An exciton in a dielectric quantum well

Both carriers lie in the midplane of a slab of width L = 1, with 7/3 times its surroundings' permittivity, so v = 1/r + 2Σ 0.4ⁿ/√(r² + n²) over n ≥ 1. In excitonic units the relative motion in the continuum plane has H = −½∇² + V, with V = −v. Enclose E, the lowest level with angular momentum m = 0.

Bounds are rounded outwards (lower ones down, upper ones up), and coefficients so as to lower each tangent and raise the parabola. Gaps and percentages come from the printed numbers.

Near 0, v ≈ 1/r + 1.022, and far out v ≈ (7/3)/r − (70/27)/r³. Since V ≥ −(7/3)/r, the Coulomb level with no nodes, n = 1/2, gives E ≥ −(7/3)²/(2·0.5²) = −98/9. V is convex in 1/r, so it lies above its tangent at r = 0.25, −0.948 − 1.013/r. Hence E ≥ −0.948 − 1.013²/(2·0.5²) ≥ −3.001. V is concave in r², so it lies below the parabola −2.792 + 1.111r² that touches at r = 0.82. Its frequency is ω = √2.222, so E ≤ −2.792 + ω ≤ −1.301.

The positive function ψ = (r + 2.8)^(1.148) exp(−2.41r) has
  Hψ/ψ = V − 2.90405 + 1/r + 2.97168/(r + 2.8) − 0.084952/(r + 2.8)².
Interval arithmetic shows that this exceeds −2.96 everywhere, so by Barta's theorem E does too.
Some values, each from the unrounded v:
r | r·v | V | tangent | parabola | Hψ/ψ
0.01 | 1.01 | −101 | −102 | −2.79 | −2.88
0.05 | 1.05 | −21.0 | −21.2 | −2.79 | −2.89
0.1 | 1.10 | −11.0 | −11.1 | −2.78 | −2.91
0.2 | 1.20 | −6.01 | −6.01 | −2.75 | −2.93
0.4 | 1.38 | −3.46 | −3.48 | −2.61 | −2.94
0.5 | 1.47 | −2.93 | −2.97 | −2.51 | −2.94
0.7 | 1.61 | −2.30 | −2.40 | −2.25 | −2.93
1 | 1.77 | −1.77 | −1.96 | −1.68 | −2.90
2 | 2.05 | −1.02 | −1.45 | 1.65 | −2.81

Temple's E ≥ ⟨H⟩ − variance/(ρ − ⟨H⟩) needs a floor ρ under all but one level of m = 0. The tangent at r = 1.5, with n = 3/2, gives −0.266 − 1.545²/(2·1.5²) ≥ −0.797. That is used as ρ. The trial φ = (1 + 0.4r)exp(−2.4r) has Hφ = (−1.84 − 1.152r)exp(−2.4r) + (V + 1/r)φ, so ⟨H⟩ ≈ 2.124 − 5.049 = −2.925, the first term being kinetic, with variance 4.87e-4. Subtracting 4.87e-4/2.13 gives E ≥ −2.926.

Lehmann's and Ritz's bounds from (1 + (α − 2)r)exp(−αr), with a geometric sequence of α chosen afresh in each row. The moments (uncertified) are Ritz's, and the variance is that of the mixture with the highest Temple bound. Gaps are relative to the binding at the best upper bound.
functions | first α | ratio | ⟨r⟩ | ⟨v⟩ | variance | lower | upper | gap/binding | seconds, given the α
1 | 2.4 | – | 0.480 | 5.05 | 4.9e-4 | −2.92531 | −2.92507 | 8.2e-5 | 0.1
2 | 2 | 1.2 | 0.477 | 5.07 | 6.7e-4 | −2.92529 | −2.92512 | 5.8e-5 | 0.03
3 | 2.3 | 1.2 | 0.477 | 5.06 | 9.1e-7 | −2.92516138 | −2.92516110 | 9.6e-8 | 0.04

So −2.92516138 ≤ E ≤ −2.92516110. Half of the variance comes from r < 0.52 with one function, and from r < 1.6 with 3. Relative to the binding energy, the earlier lower bounds fall short of the best upper one by 272% (Coulomb), 2.6% (tangent) and 1.2% (Barta).

Varying L:
L | tangent | parabola | lower | upper
0.35 | −4.51 | −1.932 | −4.0652 | −4.0651
0.7 | −3.395 | −1.508 | −3.2431 | −3.2430
1 | −3.001 | −1.301 | −2.9252 | −2.9251
1.4 | −2.723 | −1.126 | −2.6876 | −2.6875
2.8 | −2.367 | −0.846 | −2.3584 | −2.3583